Lower bounds from smaller clusters, for a biexciton with hole masses 3 and 1 and electron masses 10 and 1.5 in a plane

Four point charges move in a continuous plane, with H = Σ pᵢ²/2mᵢ + Σᵢ<ⱼ qᵢqⱼ/rᵢⱼ and ħ = 1. Particles 1 to 4 have charges −1, +1, −1, +1 and masses 10, 3, 1.5, 1. E is the bottom of the spectrum, at zero total momentum. Labels such as 12 name groups of particles. Bound E by splitting H.

Bounds are rounded outwards (lower ones down, upper ones up). Gaps, and percentages of them, come from the printed numbers.

If H is split into pieces, E is at least the sum of their ground energies. An attraction −g/r with kinetic energy νk²/2, where the momentum k is conjugate to the separation, has the ground energy −2g²/ν. An isolated pair has ν = 1/mᵢ + 1/mⱼ:
attracting pairs | g | ν | energy alone
12 | 1 | 13/30 | −60/13
14 | 1 | 1.1 | −20/11
23 | 1 | 1 | −2
34 | 1 | 5/3 | −1.2

Drop the repulsions (13, 24) and divide each particle's kinetic energy equally among its attractions. Rounded down, the pairs get ν₁₂ = 0.2166; ν₁₄ = 0.55; ν₂₃ = 0.5; ν₃₄ = 5/6, so E ≥ −2[1/0.2166 + 1/0.55 + 1/0.5 + 1/(5/6)] ≥ −19.270. Better, particle 1 gives all to 12; 2 gives all to 12; 3 gives 0.83 to 23 and 0.17 to 34; 4 gives 0.56 to 14 and 0.44 to 34. Then ν₁₂ = 13/30; ν₁₄ = 0.56; ν₂₃ = ν₃₄ = 0.5533, and E ≥ −2[1/(13/30) + 1/0.56 + 2 × 1/0.5533] ≥ −15.417.

At zero total momentum p₁ can be eliminated, and any combination Σcₙpₙ with cⱼ − cᵢ = 1 (and c₁ = 0) is conjugate to the separation of i and j. A semidefinite program picks
k₁₂ = p₂ + 0.44p₃ + 0.234p₄, ν₁₂ = 0.404
k₁₄ = 0.065p₂ + 0.224p₃ + p₄, ν₁₄ = 0.767
k₂₃ = −0.181p₂ + 0.819p₃ + 0.185p₄, ν₂₃ = 0.711
k₃₄ = −0.042p₂ − 0.437p₃ + 0.563p₄, ν₃₄ = 0.9
To three decimals, Σνk² is 0.432p₂² + 0.765p₃² + 1.099p₄² + 0.2p₂·p₃ + 0.199p₂·p₄ + 0.199p₃·p₄, and twice the kinetic energy is 0.433p₂² + 0.767p₃² + 1.1p₄² + 0.2p₂·p₃ + 0.2p₂·p₄ + 0.2p₃·p₄. Unrounded, the latter minus the former is positive semidefinite. So E ≥ −2[1/0.404 + 1/0.767 + 1/0.711 + 1/0.9] ≥ −12.594.

A triple can also keep part of a repulsion. Each takes a positive part of the kinetic form, which fixes its three ν (rounded here, with their shares of the isolated values; the rest of each is spent in triples that lack that pair). Its energy is at least inf (hφ)/φ for its Hamiltonian h and any φ > 0 (Barta). Here log φ is a polynomial of 255 terms in compactified distances, and Bernstein expansions verify the infimum. With optimized shares:
124: potential −0.49/r₁₂ − 0.84/r₁₄ + 0.81/r₂₄, with ν₁₂ = 0.2073 (48%), ν₁₄ = 0.5879 (53%), ν₂₄ = 0.4384 (33%). Its pair 14 alone would have −2.400, and the triple is above −2.4370.
123: potential −0.51/r₁₂ − 0.85/r₂₃ + 0.85/r₁₃, with ν₁₂ = 0.2247 (52%), ν₂₃ = 0.6187 (62%), ν₁₃ = 0.2322 (30%). Its pair 23 alone would have −2.336, and the triple is above −2.4525.
234: potential −0.15/r₂₃ − 0.53/r₃₄ + 0.19/r₂₄, with ν₂₃ = 0.2284 (23%), ν₃₄ = 0.7517 (45%), ν₂₄ = 0.1634 (12%). Its pair 34 alone would have −0.7474, and the triple is above −0.7675.
134: potential −0.16/r₁₄ − 0.47/r₃₄ + 0.15/r₁₃, with ν₁₄ = 0.3129 (28%), ν₃₄ = 0.6911 (41%), ν₁₃ = 0.0901 (12%). Its pair 34 alone would have −0.6393, and the triple is above −0.7134.
So E ≥ −2.4370 − 2.4525 − 0.7675 − 0.7134 ≥ −6.371.

From above, 200 correlated Gaussians give E ≤ −5.847, in ball arithmetic. Relative to that energy:
pieces | E ≥ | gap | seconds
pairs, equal shares | −19.270 | 230% | –
pairs, tuned shares | −15.417 | 164% | –
pairs, mixed momenta | −12.594 | 115% | 0.03
triples | −6.371 | 9.0% | 240
Thus −6.371 ≤ E ≤ −5.847, from the row for triples. Triples close 92% of the gap that pairs leave.

The rest is uncertified. The triples' own trial energies add up to −6.262, so up to about 21% of their gap comes from bounding them, and the rest from the splitting. With the repulsions dropped, the best triples would give about −12.1. In the Gaussian state the repulsion is 1.06 (13) and 1.04 (24), or 31% of the pairs' gap of 6.747. Each triple's mean in that state exceeds its bound. The last column is the loss, relative to |E|, of the best splitting without that triple and its copies.
triple | mean | excess, over all copies | loss without it
124 | −2.2438 | 0.1932 | 18%
123 | −2.2965 | 0.1560 | 25%
234 | −0.6804 | 0.0871 | 3.8%
134 | −0.6264 | 0.0870 | 1.9%

The relaxations' optimal ⟨1/r⟩, beside the Gaussian state's:
pairs | coupling | pairs' optimum | triples' optimum | Gaussians
12 | −1 | 9.90 | 8.0 | 9.01
13 | +1 | dropped | 1.5 | 1.06
14 | −1 | 5.22 | 2.4 | 1.18
23 | −1 | 5.63 | 2.4 | 1.22
24 | +1 | dropped | 1.4 | 1.04
34 | −1 | 4.44 | 2.6 | 2.39